Bound states of a waveguide link with two leads

· · · · A B C D
· · E F G H · ↓
· I J K · L · ·
· M N O · P · ·
← Q · R · · · ·

A to R are unit squares. Each arrow continues its row or column to infinity. With hard walls, bound the eigenvalues λₙ of −∇² below the continuum.

Bounds are rounded outwards (lower ones down, upper ones up). Gaps and binding energies come from the printed numbers.

The leads are 1 wide, so the continuum's edge is π² = 9.869604. Cutting off the leads and separating these pieces, with Neumann conditions on all sides that aren't entirely wall, can only lower any level that lies below the edge:

piece | size | hard on | levels/π²
ABCD | 4×1 | left, right, top | (1/4)² + (1/2)² = 5/16; (1/2)² + (1/2)² = 1/2; (3/4)² + (1/2)² = 13/16; too high: 1 + (1/2)² = 5/4
EFGH | 4×1 | left, right | (1/4)² + 0 = 1/16; (1/2)² + 0 = 1/4; (3/4)² + 0 = 9/16; too high: 1 + 0 = 1
IJKMNO | 3×2 | left, right | (1/3)² + 0 = 1/9; (1/3)² + (1/2)² = 13/36; (2/3)² + 0 = 4/9; (2/3)² + (1/2)² = 25/36; too high: 1 + 0 = 1
LP | 1×2 | left, right, bottom | too high: 1 + (1/4)² = 17/16
Q | 1×1 | right, bottom | (1/2)² + (1/2)² = 1/2; too high: (1/2)² + (3/2)² = 5/2
R | 1×1 | left, right, bottom | too high: 1 + (1/2)² = 5/4

With eleven values below 1, at most eleven levels lie there. Hard walls around ABGH (2×2, with 1/2) and EFJKNO (2×3, with 13/36 and 25/36) prove at least three.

Cut each lead off. A hard wall at the cut raises the levels. A Robin wall with the coefficient κ = √(t − ε), where t is that lead's threshold, can only lower any level that lies below the energy ε. With ε at the edge, finite elements (Lehmann–Goerisch from below, Ritz from above) bracket the count:

lead kept, in widths | Robin levels ≥ | hard levels ≤ | count | time
0 | 2.620, 4.279, 5.224, 6.603, 8.060, 8.207, 9.222, 9.940 | 2.624, 4.281, 5.276, 6.649, 8.805, 9.740, 10.01 | 6 to 7 | 0.9 s
1/2 | 2.622, 4.279, 5.254, 6.630, 8.478, 8.823, 9.369, 9.941 | 2.623, 4.280, 5.259, 6.637, 8.673, 9.367, 9.914 | 6 to 7 | 0.8 s
3/2 | 2.622, 4.279, 5.256, 6.633, 8.570, 9.014, 9.472, 9.939 | 2.623, 4.280, 5.257, 6.634, 8.592, 9.101, 9.623, 9.967 | 7 | 1.0 s

Putting ε at each level gives the lower bounds below, and trial tails that decay at the rate κ give the upper ones. Binding is the edge minus the upper bound.

n | κ | lower | upper | binding/edge | gap/binding
1 | 2.691 | 2.62226 | 2.62228 | 73.4% | 0.00028%
2 | 2.364 | 4.27979 | 4.27985 | 56.6% | 0.0011%
3 | 2.147 | 5.25621 | 5.25626 | 46.7% | 0.0011%
4 | 1.798 | 6.63376 | 6.63382 | 32.8% | 0.0019%
5 | 1.134 | 8.58131 | 8.58145 | 13.1% | 0.011%
6 | 0.9026 | 9.05449 | 9.05464 | 8.26% | 0.018%
7 | 0.5833 | 9.52898 | 9.52918 | 3.45% | 0.059%

So exactly seven levels lie below the edge. The maps give the trial probabilities in percent (uncertified), with the sign of ψ, or ± where both signs matter.

n = 1, with under 1% in the leads:
 ·  ·  · <1 <1 <1 <1
 ·  6  5 <1 <1  ·  ·
 6 35 17  · <1  ·  ·
 5 18  8  · <1  ·  ·
<1  · <1  ·  ·  ·  ·

n = 2, with under 1% in the leads:
  ·   ·   · +20 +23  +1  <1
  ·  <1  +2 +26 +26   ·   ·
 <1  <1  <1   ·  +1   ·   ·
 <1  −1  <1   ·  <1   ·   ·
 <1   ·  <1   ·   ·   ·   ·

n = 3, with under 1% in the leads:
  ·   ·   ·  +1  +1  <1  <1
  · −10 −18  ±1  +1   ·   ·
+10 ±10 −14   ·  <1   ·   ·
+19 +14  <1   ·  <1   ·   ·
 +1   ·  <1   ·   ·   ·   ·

n = 4, with under 1% in the leads:
  ·   ·   ·  <1  <1  <1  <1
  ·  −8  −7  <1  <1   ·   ·
 −9  ±9 ±10   ·  <1   ·   ·
 −8 ±12 +34   ·  <1   ·   ·
 −1   ·  +2   ·   ·   ·   ·

n = 5, with 6% in the leads:
  ·   ·   ·  ±1  −7  −3  −2
  ·  −2 +13 +10  −2   ·   ·
 −2 −15  +2   ·  <1   ·   ·
+14  ±2  +3   ·  <1   ·   ·
+15   ·  +1   ·   ·   ·   ·

n = 6, with 20% in the leads:
  ·   ·   ·  −1  +9 +19 +27
  ·  <1  ±1  −5  ±1   ·   ·
 −1  −2  +1   ·  <1   ·   ·
 +4  <1  <1   ·  <1   ·   ·
 +9   ·  <1   ·   ·   ·   ·

n = 7, with 29% in the leads (rounding makes the sum 101%):
  ·   ·   ·  +2  −7  ±3 +15
  ·  −1  +6 +13  −4   ·   ·
 +1  ±2  ±1   ·  −1   ·   ·
 ±2  +1  <1   ·  <1   ·   ·
−13   ·  <1   ·   ·   ·   ·